An exotic atom with two τ⁻, two p̄ and one π⁻ around a charge 5

Two τ⁻, two p̄ and one π⁻, with masses rounded to 13, 6.7 and 1, move in the continuum around a fixed point charge, with Coulomb forces alone: H = Σ (pᵢ²/(2mᵢ) − 5/rᵢ) + Σ 1/rᵢⱼ. The τ⁻ are spin-½ fermions. The p̄ are spin-½ fermions. Bound the lowest energy E.

Final and intermediate bounds are rounded outwards (lower ones down, upper ones up). Gaps come from the printed bounds.

1. No repulsion. The 1s orbitals have exponents 65, 67/2 and 5 and energies −325/2, −335/4 and −25/2, so E ≥ −2·(325/2) − 2·(335/4) − 25/2 = −505.

2. Pair projections. By Cauchy–Schwarz, 1/rᵢⱼ is at least 1/⟨rᵢⱼ⟩ times the projector on both being in 1s. For 1s exponents a and b, ⟨r⟩ = 3/(2a) + 3/(2b) − (3a² + 7ab + 3b²)/(2(a + b)³). With lengths in units of 1/5:
τ⁻τ⁻: ⟨r⟩ = 35/(16·13) ≤ 0.1683, and 5/0.1683 ≥ 29.70
τ⁻p̄: ⟨r⟩ = 3/26 + 3/13.4 − (3·13² + 7·13·6.7 + 3·6.7²)/(2·19.7³) ≤ 0.2575, and 5/0.2575 ≥ 19.41
τ⁻π⁻: ⟨r⟩ = 3/26 + 3/2 − (3·13² + 7·13 + 3·1²)/(2·14³) ≤ 1.506, and 5/1.506 ≥ 3.32
p̄p̄: ⟨r⟩ = 35/(16·6.7) ≤ 0.3265, and 5/0.3265 ≥ 15.31
p̄π⁻: ⟨r⟩ = 3/13.4 + 3/2 − (3·6.7² + 7·6.7 + 3·1²)/(2·7.7³) ≤ 1.522, and 5/1.522 ≥ 3.28
Leaving 1s costs at least 121.8 for τ⁻, 62.8 for p̄ and 9.3 for π⁻. The projectors commute, so it's enough to list the extra energy by how many of each species stay in 1s:
(2, 2, 1): 29.70 + 4·19.41 + 2·3.32 + 15.31 + 2·3.28 = 135.85
(2, 2, 0): 9.3 + 29.70 + 4·19.41 + 15.31 = 131.95
(2, 1, 1): 62.8 + 29.70 + 2·19.41 + 2·3.32 + 3.28 = 141.24
(2, 1, 0): 62.8 + 9.3 + 29.70 + 2·19.41 = 140.62
(2, 0, 1): 2·62.8 + 29.70 + 2·3.32 = 161.94
(2, 0, 0): 2·62.8 + 9.3 + 29.70 = 164.6
(1, 2, 1): 121.8 + 2·19.41 + 3.32 + 15.31 + 2·3.28 = 185.81
(1, 2, 0): 121.8 + 9.3 + 2·19.41 + 15.31 = 185.23
In all other cases the excitations alone cost more than the first row. The least is at (2, 2, 0), so E ≥ −505 + 131.95 ≥ −373.1.

3. A trial state. The orbital e^(−ar) has ⟨p²⟩ = a² and ⟨1/r⟩ = a, and repels e^(−br) by ab(a² + 3ab + b²)/(a + b)³. Use e^(−60r) for τ⁻, e^(−22r) for p̄ and e^(−r) for π⁻, with opposite spins for the two τ⁻ and for the two p̄.
τ⁻: 60²/26 − 5·60 ≤ −161.5
p̄: 22²/13.4 − 5·22 ≤ −73.8
π⁻: 1²/2 − 5 = −4.5
τ⁻τ⁻: ⟨1/r⟩ = 5·60/8 = 37.5
τ⁻p̄: ⟨1/r⟩ = 60·22·(60² + 3·60·22 + 22²)/82³ ≤ 19.26
τ⁻π⁻: ⟨1/r⟩ = 60·(60² + 3·60 + 1²)/61³ ≤ 1.00
p̄p̄: ⟨1/r⟩ = 5·22/8 = 13.75
p̄π⁻: ⟨1/r⟩ = 22·(22² + 3·22 + 1²)/23³ ≤ 1.00
E ≤ −2·161.5 − 2·73.8 − 4.5 + 37.5 + 4·19.26 + 2 + 13.75 + 2 ≤ −342.8.

Result: −373.1 ≤ E ≤ −342.8. The gap is 18.7% of the trial energy's rise above step 1, 162.2. The trial orbitals correspond to charges of about 4.62 for τ⁻, 3.28 for p̄ and 1.00 for π⁻. Step 2 is limited by the escape of one π⁻ from 1s, which saves 3.9 against (2, 2, 1).

Second case. Two τ⁻, two p̄ and one π⁻, with masses rounded to 13, 6.7 and 1, move in the continuum around a fixed point charge, with Coulomb forces alone: H = Σ (pᵢ²/(2mᵢ) − 12/rᵢ) + Σ 1/rᵢⱼ.

1. No repulsion. The 1s orbitals have exponents 156, 80.4 and 12 and energies −936, −482.4 and −72, so E ≥ −2·936 − 2·482.4 − 72 = −2908.8.

2. Pair projections. With lengths in units of 1/12:
τ⁻τ⁻: ⟨r⟩ = 35/(16·13) ≤ 0.1683, and 12/0.1683 ≥ 71.30
τ⁻p̄: ⟨r⟩ = 3/26 + 3/13.4 − (3·13² + 7·13·6.7 + 3·6.7²)/(2·19.7³) ≤ 0.2575, and 12/0.2575 ≥ 46.60
τ⁻π⁻: ⟨r⟩ = 3/26 + 3/2 − (3·13² + 7·13 + 3·1²)/(2·14³) ≤ 1.506, and 12/1.506 ≥ 7.96
p̄p̄: ⟨r⟩ = 35/(16·6.7) ≤ 0.3265, and 12/0.3265 ≥ 36.75
p̄π⁻: ⟨r⟩ = 3/13.4 + 3/2 − (3·6.7² + 7·6.7 + 3·1²)/(2·7.7³) ≤ 1.522, and 12/1.522 ≥ 7.88
Leaving 1s costs at least 702 for τ⁻, 361.8 for p̄ and 54 for π⁻.
(2, 2, 1): 71.30 + 4·46.60 + 2·7.96 + 36.75 + 2·7.88 = 326.13
(2, 2, 0): 54 + 71.30 + 4·46.60 + 36.75 = 348.45
(2, 1, 1): 361.8 + 71.30 + 2·46.60 + 2·7.96 + 7.88 = 550.1
(1, 2, 1): 702 + 2·46.60 + 7.96 + 36.75 + 2·7.88 = 855.67
In all other cases the excitations alone cost more than the first row. The least is at (2, 2, 1), so E ≥ −2908.8 + 326.13 ≥ −2582.7.

3. A trial state. Use e^(−150r) for τ⁻, e^(−70r) for p̄ and e^(−8r) for π⁻, with opposite spins for the two τ⁻ and for the two p̄.
τ⁻: 150²/26 − 12·150 ≤ −934.6
p̄: 70²/13.4 − 12·70 ≤ −474.3
π⁻: 8²/2 − 12·8 = −64
τ⁻τ⁻: ⟨1/r⟩ = 5·150/8 = 93.75
τ⁻p̄: ⟨1/r⟩ = 150·70·(150² + 3·150·70 + 70²)/220³ ≤ 58.09
τ⁻π⁻: ⟨1/r⟩ = 150·8·(150² + 3·150·8 + 8²)/158³ ≤ 7.97
p̄p̄: ⟨1/r⟩ = 5·70/8 = 43.75
p̄π⁻: ⟨1/r⟩ = 70·8·(70² + 3·70·8 + 8²)/78³ ≤ 7.85
E ≤ −2·934.6 − 2·474.3 − 64 + 93.75 + 4·58.09 + 2·7.97 + 43.75 + 2·7.85 = −2480.3.

Result: −2582.7 ≤ E ≤ −2480.3. The gap is 23.9% of the trial energy's rise above step 1, 428.5. The trial orbitals correspond to charges of about 11.5 for τ⁻, 10.4 for p̄ and 8.00 for π⁻.

Third case. Two τ⁻, two p̄ and one π⁻, with masses rounded to 13, 6.7 and 1, move in the continuum around a fixed point charge, with Coulomb forces alone: H = Σ (pᵢ²/(2mᵢ) − 20/rᵢ) + Σ 1/rᵢⱼ.

1. No repulsion. The 1s orbitals have exponents 260, 134 and 20 and energies −2600, −1340 and −200, so E ≥ −2·2600 − 2·1340 − 200 = −8080.

2. Pair projections. With lengths in units of 1/20:
τ⁻τ⁻: ⟨r⟩ = 35/(16·13) ≤ 0.1683, and 20/0.1683 ≥ 118.83
τ⁻p̄: ⟨r⟩ = 3/26 + 3/13.4 − (3·13² + 7·13·6.7 + 3·6.7²)/(2·19.7³) ≤ 0.2575, and 20/0.2575 ≥ 77.66
τ⁻π⁻: ⟨r⟩ = 3/26 + 3/2 − (3·13² + 7·13 + 3·1²)/(2·14³) ≤ 1.506, and 20/1.506 ≥ 13.28
p̄p̄: ⟨r⟩ = 35/(16·6.7) ≤ 0.3265, and 20/0.3265 ≥ 61.25
p̄π⁻: ⟨r⟩ = 3/13.4 + 3/2 − (3·6.7² + 7·6.7 + 3·1²)/(2·7.7³) ≤ 1.522, and 20/1.522 ≥ 13.14
Leaving 1s costs at least 1950 for τ⁻, 1005 for p̄ and 150 for π⁻.
(2, 2, 1): 118.83 + 4·77.66 + 2·13.28 + 61.25 + 2·13.14 = 543.56
(2, 2, 0): 150 + 118.83 + 4·77.66 + 61.25 = 640.72
(2, 1, 1): 1005 + 118.83 + 2·77.66 + 2·13.28 + 13.14 = 1318.85
(1, 2, 1): 1950 + 2·77.66 + 13.28 + 61.25 + 2·13.14 = 2206.13
In all other cases the excitations alone cost more than the first row. The least is at (2, 2, 1), so E ≥ −8080 + 543.56 ≥ −7536.5.

3. A trial state. Use e^(−253r) for τ⁻, e^(−124r) for p̄ and e^(−16r) for π⁻, with opposite spins for the two τ⁻ and for the two p̄.
τ⁻: 253²/26 − 20·253 ≤ −2598.1
p̄: 124²/13.4 − 20·124 ≤ −1332.5
π⁻: 16²/2 − 20·16 = −192
τ⁻τ⁻: ⟨1/r⟩ = 5·253/8 ≤ 158.13
τ⁻p̄: ⟨1/r⟩ = 253·124·(253² + 3·253·124 + 124²)/377³ ≤ 101.59
τ⁻π⁻: ⟨1/r⟩ = 253·16·(253² + 3·253·16 + 16²)/269³ ≤ 15.90
p̄p̄: ⟨1/r⟩ = 5·124/8 = 77.5
p̄π⁻: ⟨1/r⟩ = 124·16·(124² + 3·124·16 + 16²)/140³ ≤ 15.61
E ≤ −2·2598.1 − 2·1332.5 − 192 + 158.13 + 4·101.59 + 2·15.90 + 77.5 + 2·15.61 ≤ −7348.1.

Result: −7536.5 ≤ E ≤ −7348.1. The gap is 25.7% of the trial energy's rise above step 1, 731.9. The trial orbitals correspond to charges of about 19.5 for τ⁻, 18.5 for p̄ and 16.0 for π⁻.